A Delsarte–Yudin test of the axes through the 4-element subsets of 8 objects as a ground state of 1/r³ on ℝP⁶

N = 35 undirected axes in ℝ⁷ act as classical particles. Two at an angle θ have the distance r = sin θ. The energy E sums 1/r³ over all 595 pairs, and E₀ is its minimum. The candidate is the axes through the vectors in ℝ⁸ with 4 entries 4 and 4 entries −4, normalized, in the hyperplane of zero sum.

Bounds are rounded outwards (lower ones down, upper ones up). Unlike other decimals, differences from a bound (also as percentages) use its printed value.

Each has squared length 128. Moving j of the positive entries, in C(4, j) C(4, j) ways, lowers the dot product by 64j, so the inner product of the unit vectors is 1 − (1/2)j. Opposite points share an axis, so the counts at ± each inner product are added and halved.

With t = cos²θ, a pair has f(t) = 1/(1 − t)^(3/2). The zonal polynomials of ℝP⁶ are P₁ = (7t − 1)/6, P₂ = (33t² − 18t + 1)/16, P₃ = (143t³ − 143t² + 33t − 1)/32, … Decimals are calculated from unrounded values, and then rounded.
t | partners n | f | P₁ | P₂ | P₃
0 | 18 | 1 | −1/6 | 1/16 | −1/32
1/4 | 16 | 1.5396 | 1/8 | −23/256 | 35/2048
So E/N = ½ Σ n f = 21.3168. The candidate's structure factors S_k = 1 + Σ n P_k are S₁ = 0, S₂ = 11/16, S₃ = 91/128, so it's a 1-design. Any configuration's S_k are sums of squares, and for h = Σ c_k P_k,
2E/N = 35c₀ − h(1) + Σ n (f − h) + Σ_(k≥1) c_k S_k.
A bound needs h ≤ f and c₁, c₂, … ≥ 0.

Interpolating f at its own 0, 1/4, 1/4 gives Newton coefficients 1, 2.1584, 3.68319, and h = 1.35219 + 2.78282 P₁ + 1.78579 P₂. It proves E₀/N ≥ 20.702, and misses the candidate by (c₂S₂)/2 ≈ 0.61.

In an ideal 2-design, the 34 partners would have Σt = 4, Σt² = 2/3. Radau quadrature puts them at 0 and the root of 6t − 1, with weights 10, 24. The divided differences of f at 0, 1/6, 1/6 are
order 0: 1, 1.31453, 1.31453
order 1: 1.8872, 2.36616
order 2: 2.87374
Newton's products expand as
t = 1/7 + (6/7) P₁
t(t − 1/6) = 1/42 + (25/77) P₁ + (16/33) P₂
So h = 1.33802 + 2.55064 P₁ + 1.39333 P₂. The slack f − h = t(t − 1/6)² f⁽³⁾(ξ)/6 is nonnegative, like every derivative of f. Hence E₀/N ≥ (35c₀ − h(1))/2 ≈ (35 × 1.33802 − 5.28199)/2, and
20.774 ≤ E₀/N ≤ 21.317.

These bounds differ by 0.543, which is 15% of the 3.72 saved over random positions. Of the slack, 11.7% comes from t = 1/4 and 88.3% from S₂. The candidate is not a ground state: numerical descent reaches a verified E/N ≤ 20.801, which is below the candidate's E/N by 0.516, or 95% of the gap. So 20.774 ≤ E₀/N ≤ 20.801.

Lower degrees give 20.51 (degree 1, contacts at 0.118).